The ³H terms of f¹⁰ with contact repulsion: a test of Hund's first rule by pair counting

Ten spin-½ fermions occupy the 14 states of one l = 3 shell, without spin–orbit coupling. With n_λ the number of pairs of orbital angular momentum λ,
H = 100 n₀ + 27 n₂ + 18 n₄ + 23 n₆,
scaled and rounded from a contact repulsion. Bound E, the lowest of the four ³H terms, and compare it with the term that Hund's rules pick.

Bounds are rounded outwards (lower ones down, upper ones up), and the distance to Hund's term up. Gaps and percentages come from the printed numbers.

Hund's term ⁵I occurs once and contains the determinant with m = 3, …, −3 up and m = 3, 2, 1 down. That has n₀ = 3/7, n₁ = 30/7, n₂ = 15/7, n₃ = 32/3, n₄ = 27/7, n₅ = 379/21 and n₆ = 39/7, so E(⁵I) ≈ 298.29.

Minimizing ⟨H⟩ over mean n_λ ≥ 0, under conditions that every state obeys, bounds E from below. Of the 45 pairs, spin 1 makes Y = n₁ + n₃ + n₅ = S(S + 1)/2 + 3·10·8/8 = 31 triplets. L = 5 fixes X = 2 n₁ + 6 n₂ + 12 n₃ + 20 n₄ + 30 n₅ + 42 n₆ at 30 + 10·8·12 = 990. So E ≥ 252.0, at n₃ = 110/9, n₄ = 14 and n₅ = 169/9. The squares of the charge and spin multipoles of rank k ≤ 6 can't be negative: G_k = 10 + 2 Σ R_k n_λ ≥ 0 and G′_k = 30 + 2 (Σ_(λ odd) − 3 Σ_(λ even)) R_k n_λ ≥ 0, with the 6j symbol R_k = 7(−1)^λ{3 3 λ; 3 3 k}. The four holes form pairs too. In a channel of w = 2λ + 1 (singlet) or 3(2λ + 1) (triplet) states, reordering the operators counts h_λ = n_λ + w(1 − 2·10/14) ≥ 0 of them, so n₀ ≥ 3/7, n₁ ≥ 27/7, n₂ ≥ 15/7, n₃ ≥ 9, n₄ ≥ 27/7, n₅ ≥ 99/7 and n₆ ≥ 39/7. With v particles unpaired (the seniority), the quasi-spin Casimir gives n₀ = (10 − v)(6 − v)/28. The levels divide into 1 with v = 2 and 3 with v = 4, so n₀ ≤ 8/7.

Each step imposes the violated condition that raises the bound most. Only the closest runners-up are named, and bounds come from the unrounded minima.
1. Imposing n₀ ≥ 3/7 gives E ≥ 287.1, at n₀ = 3/7, n₃ = 740/63, n₄ = 95/7 and n₅ ≈ 19.25. In its place, G′₄ (which was −25) would give 282.6, n₆ ≥ 39/7 would give 279.8 and n₂ ≥ 15/7 would give 271.2.
2. G′₄ = 30 − (198 n₀ − 11 n₁ − 99 n₂ + 11 n₃ + 97 n₄ + 17 n₅ + 9 n₆)/33 is −26.3 there. Imposing G′₄ ≥ 0 gives E ≥ 320.1, at n₀ = 3/7, n₁ = 446/35, n₄ = 383/55, n₅ = 639/35 and n₆ ≈ 6.61. In its place, n₆ ≥ 39/7 would give 315.0, n₂ ≥ 15/7 would give 306.4 and G₂ (which was −23) would give 302.0.
3. Imposing n₃ ≥ 9 gives E ≥ 325.0, at n₀ = 3/7, n₁ = 541/70, n₃ = 9, n₄ = 329/55, n₅ = 999/70 and n₆ ≈ 7.59. In its place, G₃ (which was −17) would give 324.9.
4. Imposing n₂ ≥ 15/7 gives E ≥ 326.6, at n₀ = 3/7, n₁ = 271/70, n₂ = 15/7, n₃ = 9, n₄ ≈ 7.38, n₅ ≈ 18.13 and n₆ ≈ 4.04. In its place, G₆ (which was −3.4) would give 325.7.
5. Imposing n₆ ≥ 39/7 gives E ≥ 334.2, at n₀ = 3/7, n₂ = 15/7, n₃ = 152/9, n₄ = 41/7, n₅ = 127/9 and n₆ = 39/7. In its place, G₂ (which was −4.1) would give 332.2.
6. Imposing n₁ ≥ 27/7 gains nothing, but moves the minimum to n₀ = 3/7, n₁ = 27/7, n₂ = 15/7, n₃ = 98/9, n₄ = 41/7, n₅ ≈ 16.25 and n₆ = 39/7.
7. G₂ = 10 + (60 n₀ + 45 n₁ + 19 n₂ − 10 n₃ − 30 n₄ − 25 n₅ + 25 n₆)/30 is −0.39 there. Imposing G₂ ≥ 0 gains nothing, but moves the minimum to n₀ = 3/7, n₁ = 115/28, n₂ = 15/7, n₃ = 21/2, n₄ = 41/7, n₅ = 459/28 and n₆ = 39/7.
Now all 19 hold. The linear program's multipliers give a certificate, in which no term after the first is negative in this sector. Using Σ n_λ = 45,
H = 2340/7 + 82 h₀ + 9 h₂ + 5 h₆ − 18 (Y − 31) ≥ 2340/7.

The best ³H vector in 11 determinants, with n_λ ≈ 0.43, 4.63, 2.21, 10.37, 5.20, 16.00, 6.17, gives E ≤ 337.9. Its excess of 3.7 over 334.2 comes from the certificate's terms (multiplier times value in the unrounded state), led by 5·0.597 for h₆ (81%) and 9·0.0634 for h₂ (15%). The other 4% is rounding. The linear program (3 ms) leaves a gap of 9.3% of 39.7, that vector's distance to ⁵I. For O cubic in the fermion operators, O†O + OO† ≥ 0 has no three-body part. These T1 and T2 conditions (80 ms) raise the bound to 334.9 (gap 7.6%).
So 36.6 ≤ E − E(⁵I) ≤ 39.7, with the lower bound from the run with T1 and T2, whose own certificate isn't printed. The ³H terms obey Hund's first rule, as is proved from step 2 on.

Lower and upper bounds on the lowest term of each of these types, measured from ⁵I:
term | how many | linear program | + T1, T2 | at most
³P | 3 | 35.9 | 35.9 | 36.7
³D | 2 | 35.9 | 35.9 | 40.9
³F | 4 | 35.9 | 35.9 | 38.8
³G | 3 | 35.9 | 35.9 | 37.9
³H | 4 | 35.9 | 36.6 | 39.7
³I | 2 | 35.9 | 37.8 | 40.9
³K | 2 | 36.8 | 39.2 | 41.2
³L | 1 | 38.7 | 40.8 | 42.7
³M | 1 | 41.8 | 43.9 | 44.8